Stability against breakup of charges (+2, +1, −1, −1, −1) of masses (1, 1, 1, 1, 1) in a plane

Five point charges move in a continuous plane, with H = Σ pᵢ²/2mᵢ + Σᵢ<ⱼ qᵢqⱼ/rᵢⱼ and ħ = 1. Particles 1 to 5 have charges +2, +1, −1, −1, −1 and masses 1, 1, 1, 1, 1. E is the bottom of the spectrum, at zero total momentum. No exclusion principle is imposed, as if identical particles were bosons or all had different internal states. Labels such as 13 name groups of particles. Is there a bound state, and by how much?

All bounds are rounded outwards (lower ones down, upper ones up), with T and the required −V rounded up. Percentages come from the printed numbers and, except the first trial function's, are rounded down.

By the HVZ theorem the continuum starts at the lowest breakup into two fragments. A trial energy proves binding only against lower bounds on those. A fragment with no attraction counts as 0, and a pair with attraction −g/r and ν = 1/mᵢ + 1/mⱼ has −2g²/ν. Triples are bounded below by a verified local energy (Barta) or by their pairs, and quadruples by a splitting into triples. Upper bounds come from Gaussians or from their own breakups. Rounded outwards:
13, 14, 15: g = 2, ν = 2, energy −4
23, 24, 25: g = 1, ν = 2, energy −1
123, 124, 125: [−4.0066, −4.0000], not shown to be below its pair 13
134, 135, 145: [−6.0567, −6.0335], at least 50% below its pair 13
234, 235, 245: [−1.1297, −1.1215], at least 12% below its pair 23
1234, 1235, 1245: [−6.5016, −6.0767]
1345: [−7.0142, −6.5429]
2345: [−1.5034, −1.1215]

The breakups, up to symmetry, are:
fragments | their charges | energy
134 + 25 | 0, 0 | [−7.0567, −7.0335]
1345 + 2 | −1, +1 | [−7.0142, −6.5429]
1234 + 5 | +1, −1 | [−6.5016, −6.0767]
234 + 15 | −1, +1 | [−5.1297, −5.1215]
123 + 45 | +2, −2 | [−4.0066, −4.0000]
2345 + 1 | −2, +2 | [−1.5034, −1.1215]
345 + 12 | −3, +3 | 0
The lowest is 134 + 25.

A first trial function is exp(−Σ aᵢⱼrᵢⱼ²), with a₁₃ = a₁₄ = a₁₅ = 0.68, a₂₃ = a₂₄ = a₂₅ = 0.11 and the rest zero. Its kinetic energy is Σaν ≈ (3 × 0.68 × 2 + 3 × 0.11 × 2) ≈ 4.74. Each ⟨1/r⟩ is √(2π/Ω), where Ω is the pair's resistance in a network of conductances aᵢⱼ: Ω₁₂ = 3.520, Ω₁₃ = Ω₁₄ = Ω₁₅ = 1.334, Ω₂₃ = Ω₂₄ = Ω₂₅ = 3.874, Ω₃₄ = Ω₃₅ = Ω₄₅ = 2.532. The potential energy is 2 × 1.336 − 6 × 2.170 − 3 × 1.274 + 3 × 1.575 ≈ −9.45. The total, about −4.71, is 33% short of −7.0567.

Sums of such Gaussians, symmetrized and with every aᵢⱼ locally optimized as a random search adds terms, under a growing cap on their widths, give in ball arithmetic the upper bounds U. Margins are relative, and rounded down.
Gaussians | U | margin below −7.0567 | below −7.0335 (no proof) | seconds
1 | −6.15 | −12.9% | −12.6% | 0.02
4 | −7.30 | 3.44% | 3.78% | 0.1
12 | −7.65 | 8.40% | 8.76% | 0.5
35 | −7.7246 | 9.46% | 9.82% | 1.7
100 | −7.7374 | 9.64% | 10.0% | 6.4
300 | −7.7390 | 9.66% | 10.0% | 40

U first passes −7.0567 with four Gaussians. The system is bound, by at least 0.682. A separate splitting of H into triples gives E ≥ −9.689, so the binding energy is at most 2.66.

In the last trial state (⟨1/r⟩ is rounded so as to raise the energy, and ⟨r⟩ is uncertified):
pairs | qᵢqⱼ | ⟨1/r⟩ | ⟨r⟩ | ⟨r⟩ of the pair alone
12 | +2 | 1.2458 | 1.19 | –
13, 14, 15 | −2 | 2.9749 | 0.735 | 0.500
23, 24, 25 | −1 | 1.6291 | 1.13 | 1.00
34, 35, 45 | +1 | 1.5893 | 1.03 | –
Its potential energy is thus V ≤ −15.477, and its kinetic energy is found to be T ≤ 3.0577/m₁ + 0.64089/m₂ + 1.3469/m₃ + 1.3469/m₄ + 1.3469/m₅. For other masses the same state, best dilated, gives E ≤ −V²/(4T). That proves binding if it's below each breakup whose fragments don't have opposite charges, since a 1/r tail binds any that do. For a fragment of three or more, lighter particles keep the lower bound, and ones f times as heavy at worst multiply it by f. For example:
change | T | E ≤ | those breakups ≥ | verdict
m₁ × 0.8 | 8.5038 | −7.042 | −7.057 (134 + 25) | undecided
m₁ × 1.25 | 7.1278 | −8.401 | −8.571 (134 + 25) | undecided
m₂ × 0.8 | 7.8996 | −7.580 | −6.946 (134 + 25) | bound
m₂ × 1.25 | 7.6112 | −7.867 | −7.168 (134 + 25) | bound
m₃ × 0.8 | 8.0761 | −7.415 | −7.057 (134 + 25) | bound
m₃ × 1.25 | 7.4700 | −8.016 | −8.571 (134 + 25) | undecided
m₃, m₄ and m₅ × 0.8 | 8.7495 | −6.844 | −6.946 (134 + 25) | undecided
m₃, m₄ and m₅ × 1.25 | 6.9312 | −8.639 | −8.682 (134 + 25) | undecided
At the original masses it's enough that −V ≥ 14.781 > √(4 × 7.7393 × 7.0567). The repulsions add up to at most 7.260 and can only raise thresholds, so they could all be 9.5% stronger.